A quantum dot of 15 unit cubes in two layers

Layer 1:
· · · · ·
A B C D ·
E F G H ·

Layer 2:
· · · I ·
· J K L ·
· · M N O

Layers are stacked along z, with x to the right and y up the page. Bound the lowest eigenvalue λ of the continuum −∇² in the union of A to O, with ψ = 0 on its surface. How much does λ rise when one cube is removed?

Bounds, including those on each rise, are rounded outwards (lower ones down, upper ones up). Gaps and rises come from the printed bounds.

Enlarging the dot lowers λ, so the enclosing 5×3×2 box gives λ ≥ π²(1/25 + 1/9 + 1/4) ≥ 3.958. The ball of the same volume 15, with a radius just under 1.5300, lies lower too (Faber–Krahn), so λ ≥ π²/1.5300² ≥ 4.216. Along a wall-to-wall chord of length ℓ, the kinetic energy is at least π²/ℓ² per unit probability. Summed over the axis-parallel chords through a point, 1/ℓ² is 1/9 + 1/9 + 1/4 = 17/36 in L and N; 1/16 + 1/4 + 1/4 = 9/16 in B, C, D, G and H; 1/9 + 1/4 + 1/4 = 11/18 in K and M; 1/16 + 1/4 + 1 = 21/16 in A, E and F; 1/9 + 1/4 + 1 = 49/36 in J; 1/9 + 1 + 1 = 19/9 in I and O. So λ ≥ 17π²/36 ≥ 4.660.

A plane section, which costs at least its own lowest level (certified separately), can replace two of the chords. Each cube then pays for its section and for the chord normal to it.

normal | sections and their lower bounds | a cheapest cube | λ ≥
x | DHILN 4.69; CGKM 4.93; BFJ 9.58; AE 12.33; O 19.73 | D: 4.69 + π²/16 | 5.30
y | ABCDJKL 3.49; EFGHMNO 4.49; I 19.73 | L: 3.49 + π²/9 | 4.58
z | ABCDEFGH 3.08; IJKLMNO 4.29 | B: 3.08 + π²/4 | 5.54

The inscribed 2×2×2 box CDGHKLMN gives λ ≤ 3π²/4 ≤ 7.403. A better trial state mixes the normalized ground states of four boxes, each extended by zero: u₁ on CDGHKLMN (2×2×2, level 7.403), u₂ on ABCDEFGH (4×2×1, level 12.96), u₃ on BCDJKL (3×1×2, level 13.44) and u₄ on ILN (1×3×1, level 20.84). Where they overlap, (∫uᵢuⱼ, ∫∇uᵢ·∇uⱼ) is (0.360, 2.00) for u₁u₂; (0.486, 2.94) for u₁u₃; (0.291, 1.77) for u₁u₄; (0.321, 1.79) for u₂u₃; (0.153, 0.718) for u₃u₄. These are rounded to the safe side, and ψ = 20u₁ + 2u₂ + 2u₃ + u₄ has ∫ψ² ≥ 491.5 and ∫|∇ψ|² ≤ 3570.832, so λ ≤ 7.266.

Hersch's method gives each shared face its own number p, and adds p∫ψ² over that face to the energy on one side and −p∫ψ² on the other, which changes nothing in total. Each cube then separates into intervals with these Robin coefficients at their ends (∞ at walls), and λ is at least the lowest cube's level. The table gives each interval's two coefficients and its ground state, with rounded constants and coordinates measured within the cube, and adds up the exact levels, each rounded down.

cube | x ends: ground state | y | z | level ≥
A | (∞, −2.7): sinh(2.67x) | (0.9, ∞): sin(1.99(1−y)) | (∞, ∞): sin(πz) | −7.16 + 3.97 + 9.86 = 6.67
B | (2.7, −1.3): sinh(1.22x + 0.49) | (0.9, ∞): sin(1.99(1−y)) | (∞, 1): sin(2.03z) | −1.48 + 3.97 + 4.11 = 6.60
C | (1.3, 0.3): cos(1.12x − 0.86) | (0.1, ∞): sin(1.63(1−y)) | (∞, 0.1): sin(1.63z) | 1.25 + 2.66 + 2.66 = 6.57
D | (−0.3, ∞): sin(1.35(1−x)) | (0.1, ∞): sin(1.63(1−y)) | (∞, −0.2): sin(1.43z) | 1.82 + 2.66 + 2.05 = 6.53
E | (∞, −1.9): sinh(1.80x) | (∞, −0.9): sin(0.542y) | (∞, ∞): sin(πz) | −3.24 + 0.29 + 9.86 = 6.91
F | (1.9, −1.9): exp(1.9x) | (∞, −0.9): sin(0.542y) | (∞, ∞): sin(πz) | −3.61 + 0.29 + 9.86 = 6.54
G | (1.9, 0.1): sin(1.12x + 0.53) | (∞, −0.1): sin(1.50y) | (∞, 0.3): sin(1.74z) | 1.26 + 2.26 + 3.03 = 6.55
H | (−0.1, ∞): sin(1.50(1−x)) | (∞, −0.1): sin(1.50y) | (∞, −0.2): sin(1.43z) | 2.26 + 2.26 + 2.05 = 6.57
I | (∞, ∞): sin(πx) | (−3.6, ∞): sinh(3.59(1−y)) | (∞, ∞): sin(πz) | 9.86 − 12.93 + 9.86 = 6.79
J | (∞, −1.9): sinh(1.80x) | (∞, ∞): sin(πy) | (−1, ∞): (1−z) | −3.24 + 9.86 = 6.62
K | (1.9, 0): cos(1.06(1−x)) | (0.4, ∞): sin(1.79(1−y)) | (−0.1, ∞): sin(1.50(1−z)) | 1.12 + 3.20 + 2.26 = 6.58
L | (0, ∞): cos(πx/2) | (−0.2, 3.6): sin(1.09(1−y) + 0.30) | (0.2, ∞): sin(1.69(1−z)) | 2.46 + 1.19 + 2.85 = 6.50
M | (∞, 0.4): sin(1.79x) | (∞, −0.4): sin(1.26y) | (−0.3, ∞): sin(1.35(1−z)) | 3.20 + 1.59 + 1.82 = 6.61
N | (−0.4, 3.6): sin(0.909(1−x) + 0.25) | (∞, 0.2): sin(1.69y) | (0.2, ∞): sin(1.69(1−z)) | 0.82 + 2.85 + 2.85 = 6.52
O | (−3.6, ∞): sinh(3.59(1−x)) | (∞, ∞): sin(πy) | (∞, ∞): sin(πz) | −12.93 + 9.86 + 9.86 = 6.79

Hence λ ≥ 6.50, set by L, which beats the planes' 5.54. Subdividing tightens this. Each row below uses the optimal p on its grid for the lower bound, and Rayleigh–Ritz with piecewise triquadratic functions for the upper one. Graded parts grow as 1:3:5 from both ends.

parts per side | numbers p | functions | lower | upper | gap/upper | time
1 | 22 | 47 | 6.57 | 6.97 | 5.7% | 10 ms
2 equal | 268 | 631 | 6.66 | 6.88 | 3.2% | 40 ms
4 equal | 2512 | 6287 | 6.748 | 6.848 | 1.5% | 0.5 s
4 graded | 2512 | 6287 | 6.775 | 6.842 | 0.98% | 0.6 s
6 graded | 8892 | 22727 | 6.803 | 6.837 | 0.50% | 5.6 s

Removing a cube can only raise λ. The same method encloses the new level, here for seven of the cubes, favouring the well-occupied ones, beside the (uncertified) probability that each held before. Rises are measured from [6.803, 6.837].

removed | probability | lower | upper | rise
C | 16% | 9.90 | 10.16 | 44% to 50%
F | 0.7% | 7.005 | 7.057 | 2.4% to 3.8%
G | 14% | 9.64 | 9.92 | 40% to 46%
H | 9.7% | 8.71 | 8.99 | 27% to 33%
K | 14% | 9.84 | 10.10 | 43% to 49%
M | 11% | 9.51 | 9.78 | 39% to 44%
N, which cuts off O | 10% | 8.64 | 8.88 | 26% to 31%